H₅³⁺ as an even chain of five: a lower bound from the local energy of a Jastrow function, built term by term from a shortlist

Two electrons move around these fixed nuclei, with positions (x, y, z) in bohr:
  1: charge 1 at (0, 0, −5.6)
  2: charge 1 at (0, 0, −2.8)
  3: charge 1 at (0, 0, 0)
  4: charge 1 at (0, 0, 2.8)
  5: charge 1 at (0, 0, 5.6)
E is the ground-state energy. In atomic units, without the constant repulsion between the nuclei, H = −∇²/2 + V, where ∇ acts on the coordinates of both electrons, u is the distance between them, and V is 1/u plus the sum over electrons and nuclei of −(charge)/(distance). Write Δ for ∇².
A variational calculation with many Gaussians gives −2.930, a little above E (computed). The task is to prove a lower bound without a basis set.

Terms that are alike share a coefficient, and are written as sums:
  Σ is over all the nuclei
  Σ_A is over nuclei 1 and 5
  Σ_B is over nuclei 2 and 4
  Σ_C is over nucleus 3
Inside a sum, a is an electron's distance from the nucleus. So |∇a| = 1 and Δa = 2/a. Also r² = x² + y² + z². A term for one electron stands for its sum over both.
Terms for both electrons depend on u and, inside a sum, on the electrons' distances a₁ and a₂ from the nucleus, on Hylleraas's coordinates s = a₁ + a₂ and t = a₁ − a₂, and on the scalar product h of their positions measured from it. In those terms p = a₁a₂, and c is h/p, the cosine of the angle between the electrons. Then
  |∇s|² = 2, |∇t|² = 2, |∇u|² = 2, |∇h|² = (s² + t²)/2, ∇s·∇t = 0, ∇s·∇u = s(1 − c)/u, ∇s·∇h = sc, ∇t·∇u = t(1 + c)/u, ∇t·∇h = −tc, ∇u·∇h = −u, Δs = 2s/p, Δt = −2t/p, Δu = 4/u, Δh = 0.

The local energy of φ = exp(−S) is
  W = Hφ/φ = V + ΔS/2 − |∇S|²/2.
For any state ψ, integration by parts gives ⟨ψ|H − W|ψ⟩ = ∫|∇ψ − ψ∇φ/φ|²/2 ≥ 0, so E ≥ inf W (Barta's inequality). Here S must be finite inside the region. It may have cusps, but no kink across a surface, which would add a delta function to W. W is concave in the coefficients of S, so optimizing them is a convex problem with one constraint for each configuration, and only a few constraints are active. Adding a multiple of f to S changes W at the rate Δf/2 − ∇S·∇f. It can raise the best bound by at most its coefficient times the sum of these rates, weighted by the active constraints' Lagrange multipliers. Limits are for ε → 0⁺. Where W diverges, the constraint is that its leading coefficient is not negative, and the rates are those of that coefficient. The rates use the printed coefficients. Multipliers and optimized values are only computed. The multipliers add up to 1, apart from those where W diverges, and negligible ones are left out. “Proved” means that W ≥ the bound was verified for all configurations by interval arithmetic on boxes, with 1/r as a coordinate far away, and with each pole bounded through its coefficient. In six dimensions that is costly, so only the last S is proved. To keep it affordable, the optimization holds the coefficient of each pole at a nucleus above 0.012, and that of 1/u above 0.15. The proved bound is rounded down, and the gaps and the final percentage come from the printed energies.

Start with S = α Σ_A(a) + β Σ_B(a) + γ Σ_C(a), a product of orbitals on all the nuclei. W's poles at the nuclei must not be negative, so α ≥ 1, β ≥ 1 and γ ≥ 1. But far away all the ∇a are parallel, so |∇S|² tends to at least 50, and the best bound is only −25. S needs each cusp only near its own nucleus.

The first new term comes from a scan of logarithms and reciprocals of sums over the nuclei, with constants sized from the charges and the variational calculation. Every candidate in turn is added, with all the coefficients roughly optimized, and one is picked by how much of the gap to the computed E it closes, with a penalty for its length. The other candidates shown are sampled afterwards, favouring those that gain, but leaving out any that beat it or nearly tie. The numbers shown come from optimizing every table again, more thoroughly, after the whole search.

Round 1. About 80 candidates are tried for a term δf, including these:
  f = ln(0.5 Σ_A(exp(−0.8a)) + Σ_B(exp(−0.8a)) + Σ_C(exp(−0.8a))).
  f = ln(Σ_A(exp(−2a)) + 1.5 Σ_B(exp(−2a)) + Σ_C(exp(−2a))).
  f = ln(Σ(1/(5 + a)⁴)), for which, with m for the sum, ∇m = Σ((−4/(5 + a)⁵)∇a), Δm = Σ(20/(5 + a)⁶ − 8/(a(5 + a)⁵)) and Δf = Δm/m − |∇m|²/m².
  f = ln(Σ(1/(5 + a)²)), for which, with m for the sum, ∇m = Σ((−2/(5 + a)³)∇a), Δm = Σ(6/(5 + a)⁴ − 4/(a(5 + a)³)) and Δf = Δm/m − |∇m|²/m².
With all the coefficients optimized again:
  f | best δ | bound
  ln(0.5 Σ_A(exp(−0.8a)) + Σ_B(exp(−0.8a)) + Σ_C(exp(−0.8a))) | −1.5 | −3.08
  ln(Σ_A(exp(−2a)) + 1.5 Σ_B(exp(−2a)) + Σ_C(exp(−2a))) | −0.45 | −3.81
  ln(Σ(1/(5 + a)⁴)) | −2.2 | −3.33
  ln(Σ(1/(5 + a)²)) | −6.9 | −3.39
Keep ln(0.5 Σ_A(exp(−0.8a)) + Σ_B(exp(−0.8a)) + Σ_C(exp(−0.8a))), so that S = α Σ_A(a) + β Σ_B(a) + γ Σ_C(a) + δ ln(0.5 Σ_A(exp(−0.8a)) + Σ_B(exp(−0.8a)) + Σ_C(exp(−0.8a))).
The optimum has δ ≈ −1.52, γ ≈ 0.0213, β ≈ −0.01 and α ≈ 0.122, and before rounding gives inf W ≈ −3.079 (computed), which leaves a gap of 0.15 to the computed E.
At the optimum, the active constraints are:
  (1) electron 1 at (−0.86, 0.01, 2.76), 0.86 from nucleus 4; electron 2 at (0.86, 0, −2.76), 0.86 from nucleus 2; u ≈ 5.8: multiplier 0.96
  (2) electron 1 at (0.4, 0, −0.2), 0.45 from nucleus 3; electron 2 at (−0.1, 0, 6.8), 1.2 from nucleus 5; u ≈ 7.0: multiplier 0.04
  (3) electron 1 at (ε, 0, 0), on nucleus 3; electron 2 at (−7, 0, 10), 8.3 from nucleus 5; u ≈ 12: εW → γ − 0.653δ − 1 (to three digits), multiplier 0.095

Later terms often gain nothing until others are there, so a larger search, which is not shown, first makes a shortlist. From about 270 simple terms, sized in the same way, it adds many to S, picking each to reduce the mean square of W's shortfall below a goal near the computed E. It then drops the least useful of them until eight are left, and repeats the adding and dropping twice more.
The later rounds go back to the S of round 1, and only decide in what order to add these terms, and when to stop. Each optimizes roughly with every unused one, then fully with the three that look best, and keeps the best of those. Their pairs are tried too, and the best pair is kept instead if it does clearly better and none of the three gains much alone. Only then are the pairs shown, without near-ties. A few other terms are drawn at random for comparison. They are never kept, and are left out if they nearly tie with the best of the three, or beat it.

Round 2. The shortlist has eight candidates for a term ηf, and these look best:
  f = ln(2 + u), Δf = 4/(u(2 + u)) − 2/(2 + u)².
  f = ln(Σ_A(exp(−a)) + Σ_B(exp(−a)) + 2 Σ_C(exp(−a))).
  f = 1/Σ(1/(2 + a)), for which, with m for the sum, ∇m = Σ((−1/(2 + a)²)∇a), Δm = Σ(2/(2 + a)³ − 2/(a(2 + a)²)) and Δf = 2|∇m|²/m³ − Δm/m².
Others, for comparison:
  f = Σ_C(ln(0.3 + a²)), Δf = Σ_C(6/(0.3 + a²) − 4a²/(0.3 + a²)²).
  f = Σ(t²u/(1 + s)²), Δf = Σ(4t²(2 + c)/(u(1 + s)²) + 4u/(1 + s)² − 4t²u/(p(1 + s)²) + 4st²(c − 1)/(u(1 + s)³) − 4st²u/(p(1 + s)³) + 12t²u/(1 + s)⁴).
  f = z²/(1 + r²), Δf = 2/(1 + r²) − 14z²/(1 + r²)² + 8r²z²/(1 + r²)³.
One term drawn for comparison is left out, because its weighted sum of rates is unreliable.
With all the coefficients optimized again:
  f | rates at (1), (2), (3) | weighted sum | best η | bound
  ln(2 + u) | −0.073, −0.19, 0 | −0.078 | −0.10 | −3.071
  ln(Σ_A(exp(−a)) + Σ_B(exp(−a)) + 2 Σ_C(exp(−a))) | 0.19, −0.42, −0.94 | 0.076 | 0.12 | −3.073
  1/Σ(1/(2 + a)) | −0.050, −0.094, 0.18 | −0.035 | −0.36 | −3.069
  Σ_C(ln(0.3 + a²)) | −0.28, 2.3, 0 | −0.18 | no gain (meaning under about 1% of what is left to gain)
  Σ(t²u/(1 + s)²) | 0.510, −4.75, −3.29 | −0.013 | no gain
  z²/(1 + r²) | −0.087, 0.50, 0 | −0.064 | no gain
Some pairs, as ηf + ζg:
  f | g | best η, ζ | bound
  ln(2 + u) | ln(Σ_A(exp(−a)) + Σ_B(exp(−a)) + 2 Σ_C(exp(−a))) | −0.21, 0.22 | −3.056
  1/Σ(1/(2 + a)) | ln(2 + u) | −0.73, −0.14 | −3.053
  1/Σ(1/(2 + a)) | ln(Σ_A(exp(−a)) + Σ_B(exp(−a)) + 2 Σ_C(exp(−a))) | −0.37, −0.013 | −3.069
Keep 1/Σ(1/(2 + a)) and ln(2 + u), so that S = α Σ_A(a) + β Σ_B(a) + γ Σ_C(a) + δ ln(0.5 Σ_A(exp(−0.8a)) + Σ_B(exp(−0.8a)) + Σ_C(exp(−0.8a))) + η/Σ(1/(2 + a)) + ζ ln(2 + u).
The optimum has ζ ≈ −0.142, η ≈ −0.726, δ ≈ −1.69, γ ≈ 0.0393, β ≈ −0.00207 and α ≈ 0.115, and before rounding gives inf W ≈ −3.053 (computed), which leaves a gap of 0.12.
At the optimum, the active constraints are:
  (1) electron 1 at (0.86, 0.04, −2.26), 1.0 from nucleus 2; electron 2 at (1.12, 0, 3.3), 1.2 from nucleus 4; u ≈ 5.6: multiplier 0.98
  (2) electron 1 at (0.6, 0, −1), 1.2 from nucleus 3; electron 2 at (−1.2, 0, 3.6), 1.4 from nucleus 4; u ≈ 4.9: multiplier 0.02
  (3) electron 1 at (ε, 0, 2.8), on nucleus 4; electron 2 at (1, 0, −2.7), 1.0 from nucleus 2; u ≈ 5.6: εW → β − 0.683δ + 0.191η − 1 (to three digits), multiplier 0.33
  (4) electron 1 at (ε, 0, 0), on nucleus 3; electron 2 at (1.5, 0, 7.3), 2.3 from nucleus 5; u ≈ 7.5: εW → γ − 0.653δ + 0.18η − 1 (to three digits), multiplier 0.13

Round 3. The shortlist has six candidates for a term κf, and these look best:
  f = ln(Σ_A(exp(−a)) + Σ_B(exp(−a)) + 2 Σ_C(exp(−a))).
  f = ln(Σ(1/(0.5 + a²))), for which, with m for the sum, ∇m = Σ((−2a/(0.5 + a²)²)∇a), Δm = Σ(8a²/(0.5 + a²)³ − 6/(0.5 + a²)²) and Δf = Δm/m − |∇m|²/m².
  f = Σ(h/(1 + s)³), Δf = Σ(−6hs/(p(1 + s)⁴) − 6sc/(1 + s)⁴ + 24h/(1 + s)⁵).
Others, for comparison:
  f = ln(Σ_A(exp(−2a)) + 0.5 Σ_B(exp(−2a)) + Σ_C(exp(−2a))).
  f = Σ(t²u/(5 + s)²), Δf = Σ(4t²(2 + c)/(u(5 + s)²) + 4u/(5 + s)² − 4t²u/(p(5 + s)²) + 4st²(c − 1)/(u(5 + s)³) − 4st²u/(p(5 + s)³) + 12t²u/(5 + s)⁴).
With all the coefficients optimized again:
  f | rates at (1), (2), (3), (4) | weighted sum | best κ | bound
  ln(Σ_A(exp(−a)) + Σ_B(exp(−a)) + 2 Σ_C(exp(−a))) | 0.51, 0.33, −0.84, −0.94 | 0.11 | 0.14 | −3.042
  ln(Σ(1/(0.5 + a²))) | 0.88, 0.79, 0, 0 | 0.88 | 0.024 | −3.036
  Σ(h/(1 + s)³) | −0.013, 0.032, 0, 0 | −0.012 | −1.5 | −3.037
  ln(Σ_A(exp(−2a)) + 0.5 Σ_B(exp(−2a)) + Σ_C(exp(−2a))) | 1.06, 1.09, −1.97, −1.99 | 0.15 | no gain
  Σ(t²u/(5 + s)²) | 0.63, −0.46, −0.85, −1.1 | 0.18 | no gain
Keep ln(Σ(1/(0.5 + a²))), so that S = α Σ_A(a) + β Σ_B(a) + γ Σ_C(a) + δ ln(0.5 Σ_A(exp(−0.8a)) + Σ_B(exp(−0.8a)) + Σ_C(exp(−0.8a))) + η/Σ(1/(2 + a)) + ζ ln(2 + u) + κ ln(Σ(1/(0.5 + a²))).
The optimum has κ ≈ 0.024, ζ ≈ −0.191, η ≈ −1.09, δ ≈ −1.79, γ ≈ 0.0515, β ≈ 0.00161 and α ≈ 0.125, and before rounding gives inf W ≈ −3.036 (computed), which leaves a gap of 0.11.
At the optimum, the active constraints with the largest multipliers are:
  (1) electron 1 at (0.8, 0, −1.9), 1.2 from nucleus 2; electron 2 at (1.3, 0, 3.6), 1.5 from nucleus 4; u ≈ 5.5: multiplier 0.545
  (2) electron 1 at (0.35, 0, 2.59), 0.41 from nucleus 4; electron 2 at (1.36, 0, −3.42), 1.5 from nucleus 2; u ≈ 6.1: multiplier 0.32
  (3) electron 1 at (1.3, 0, −3.3), 1.4 from nucleus 2; electron 2 at (1.3, 0, 3.3), 1.4 from nucleus 4; u ≈ 6.6: multiplier 0.07
  (4) electron 1 at (0.3, 0, 0.2), 0.36 from nucleus 3; electron 2 at (1.6, 0, 4.1), 2.1 from nucleus 4; u ≈ 4.1: multiplier 0.06

Round 4. The shortlist has five candidates for a term νf, and these look best:
  f = ln(Σ_A(exp(−a)) + Σ_B(exp(−a)) + 2 Σ_C(exp(−a))).
  f = Σ(h/(1 + s)³).
  f = Σ_A(t²/(2 + u)), Δf = Σ_A(4/(2 + u) − 4t²/(p(2 + u)) − 4t²(2 + c)/(u(2 + u)²) + 4t²/(2 + u)³).
Others, for comparison:
  f = z²/√(0.3 + r²), Δf = −7z²/((0.3 + r²)√(0.3 + r²)) + 3r²z²/((0.3 + r²)²√(0.3 + r²)) + 2/√(0.3 + r²).
  f = ln(Σ(exp(−0.8a))), for which, with m for the sum, ∇m = Σ((−0.8 exp(−0.8a))∇a), Δm = Σ((0.64 − 1.6/a) exp(−0.8a)) and Δf = Δm/m − |∇m|²/m².
  f = Σ_A(a²/(3 + a)), Δf = Σ_A(6/(3 + a) − 6a/(3 + a)² + 2a²/(3 + a)³).
  f = Σ_C(ln(3 + a)), Δf = Σ_C(2/(a(3 + a)) − 1/(3 + a)²).
With all the coefficients optimized again:
  f | best ν | bound
  ln(Σ_A(exp(−a)) + Σ_B(exp(−a)) + 2 Σ_C(exp(−a))) | 0.095 | −3.031
  Σ(h/(1 + s)³) | −1.2 | −3.027
  Σ_A(t²/(2 + u)) | −0.0070 | −3.035
  z²/√(0.3 + r²) | no gain
  ln(Σ(exp(−0.8a))) | no gain
  Σ_A(a²/(3 + a)) | no gain
  Σ_C(ln(3 + a)) | no gain
Some pairs, as νf + τg:
  f | g | best ν, τ | bound
  ln(Σ_A(exp(−a)) + Σ_B(exp(−a)) + 2 Σ_C(exp(−a))) | Σ_A(t²/(2 + u)) | 0.13, −0.0070 | −3.028
  Σ(h/(1 + s)³) | ln(Σ_A(exp(−a)) + Σ_B(exp(−a)) + 2 Σ_C(exp(−a))) | −1.2, 0.13 | −3.019
  Σ(h/(1 + s)³) | Σ_A(t²/(2 + u)) | −1.1, −0.0058 | −3.026
Keep Σ(h/(1 + s)³) and ln(Σ_A(exp(−a)) + Σ_B(exp(−a)) + 2 Σ_C(exp(−a))), so that S = α Σ_A(a) + β Σ_B(a) + γ Σ_C(a) + δ ln(0.5 Σ_A(exp(−0.8a)) + Σ_B(exp(−0.8a)) + Σ_C(exp(−0.8a))) + η/Σ(1/(2 + a)) + ζ ln(2 + u) + κ ln(Σ(1/(0.5 + a²))) + ν Σ(h/(1 + s)³) + τ ln(Σ_A(exp(−a)) + Σ_B(exp(−a)) + 2 Σ_C(exp(−a))).
The optimum has τ ≈ 0.127, ν ≈ −1.21, κ ≈ 0.0197, ζ ≈ −0.615, η ≈ −0.882, δ ≈ −1.91, γ ≈ 0.0871, β ≈ −0.0196 and α ≈ 0.134, and before rounding gives inf W ≈ −3.019 (computed), which leaves a gap of 0.089.
The search went on, but no later round gained much on its own, so the rest of the shortlist is left unused, although the whole of it had given a higher bound.

With the coefficients rounded one at a time, optimizing the rest again, and with room left for the interval arithmetic,
  S = 0.13 Σ_A(a) − 0.012 Σ_B(a) + 0.08 Σ_C(a) − 1.88 ln(0.5 Σ_A(exp(−0.8a)) + Σ_B(exp(−0.8a)) + Σ_C(exp(−0.8a))) − 0.9/Σ(1/(2 + a)) − 0.6 ln(2 + u) + 0.02 ln(Σ(1/(0.5 + a²))) − 1.2 Σ(h/(1 + s)³) + 0.1 ln(Σ_A(exp(−a)) + Σ_B(exp(−a)) + 2 Σ_C(exp(−a)))
is proved to give E ≥ −3.026. Without the electrons' repulsion the energy would be −3.266 (computed), so the bound recovers about 71% of what the repulsion adds.